Quantum Max Cut on a graph with 6 vertices and 11 edges, with weights

On 6 qubits, hᵢⱼ = (1 − SWAPᵢⱼ)/2 projects on a singlet. Bound the top eigenvalue λ of Σ w hᵢⱼ over the 11 edges:
w = 3 on 4–5, 4–6, 5–6
w = 2 on 1–2, 3–4, 3–5, 3–6
w = 1 on 1–3, 1–4, 2–3, 2–5

Bounds are rounded outwards (lower ones down, upper ones up). Percentages come from the printed bounds, and the share of λ that the matching achieves is rounded down.

Any state's score bounds λ from below. A maximum cut, {1,5,6} | {2,3,4}, misses 2–3, 3–4, 5–6, and scores 15/2 as a product state. Singlets on the matching 1–2, 3–5, 4–6 leave 1/4 on the other edges, and score 7 + 14/4 = 10.5.

From above, a star of d edges has Σh ≤ (d+1)/2, so the positive parts of 2⟨h⟩ − 1 form a fractional matching. Its dual, yᵢ + yⱼ ≥ w with y = 3/2 on {1,4,5,6} and 1/2 on {2,3}, gives λ ≤ (21 + 7)/2 = 14.

Squares of Hermitian operators are nonnegative, and expand by h² = h and {hᵢⱼ, hᵢₖ} = (hᵢⱼ + hᵢₖ − hⱼₖ)/2. Images are under (1 2)(4 5).
  (4 − 3h₁₂ − h₁₃ − 2h₁₄)² = 16 − 10.5h₁₂ − 4.5h₁₃ − 8h₁₄ − 1.5h₂₃ − 3h₂₄ − h₃₄, weight 7, 2 images
  (5 − h₁₄ − 3(h₃₄ + h₄₅ + h₄₆))² = 25 − 4.5(h₁₄ + h₃₅ + h₃₆ + h₅₆) − 10.5(h₃₄ + h₄₅ + h₄₆) − 1.5(h₁₃ + h₁₅ + h₁₆), weight 9, 2 images
  (3 − 2(h₃₆ + h₄₆ + h₅₆))² = 9 − 4(h₃₆ + h₄₆ + h₅₆) − 2(h₃₄ + h₃₅ + h₄₅), weight 27
  (3 − 2(h₁₂ + h₁₃ + h₂₃))² = 9 − 6(h₁₂ + h₁₃ + h₂₃), weight 7
  (3 − 2(h₄₅ + h₄₆ + h₅₆))² = 9 − 6(h₄₅ + h₄₆ + h₅₆), weight 8
The weighted sum is ≥ 0, with constant 2×7×16 + 2×9×25 + 27×9 + 7×9 + 8×9 = 1052. Dropping non-edges, each coefficient of −h should reach 97w:
  1–2: 2×7×10.5 + 7×6 = 189, short by 5
  1–3, 2–3: 7×4.5 + 7×1.5 + 9×1.5 + 7×6 = 97.5
  1–4, 2–5: 7×8 + 9×4.5 = 96.5, short by 0.5 each
  3–4, 3–5: 7×1 + 9×10.5 + 9×4.5 + 27×2 = 196
  3–6: 2×9×4.5 + 27×4 = 189, short by 5
  4–5: 2×9×10.5 + 27×2 + 8×6 = 291
  4–6, 5–6: 9×10.5 + 9×4.5 + 27×4 + 8×6 = 291
Since h ≤ 1, λ ≤ (1052 + 11)/97 < 10.9588.

Diagonalization certifies 10.70465 ≤ λ ≤ 10.70466. Measured from the lower end, the stars are 31% off and these squares 2.4%. At level k of a hierarchy, a semidefinite program finds the best sum of squares of degree-k polynomials in Paulis or swaps:
  Pauli level 1 (9 moments): λ ≤ 12.3088, 15% off
  swap level 1 (34 moments): λ ≤ 10.7094, 0.044% off
  Pauli level 2 (34 moments): λ ≤ 10.70466, <0.001% off
  swap level 2 (43 moments, 0.2 s): λ ≤ 10.70466, <0.001% off

Total spin 3 scores 0. For each lower total spin S, the top eigenvalue, and its bound from swap level 1 with ⟨hS²⟩ = S(S+1)⟨h⟩ imposed:
  S = 2, irrep [5,1], dimension 6 − 1 = 5: x/2 ≈ 6.081, where x² − 18x + 71 = 0; bound 6.082
  S = 1, irrep [4,2], dimension 15 − 6 = 9: x/2 ≈ 8.940, where x⁴ − 62x³ + 1433x² − 14632x + 55694 = 0; bound 9.090
  S = 0, irrep [3,3], dimension 20 − 15 = 5: x/2 ≈ 10.705, where x³ − 48x² + 738x − 3612 = 0; bound 10.705
Only S = 0 has a bound reaching λ.

By the printed squares alone, the matching achieves 10.5/10.9588 ≥ 95.8% of λ.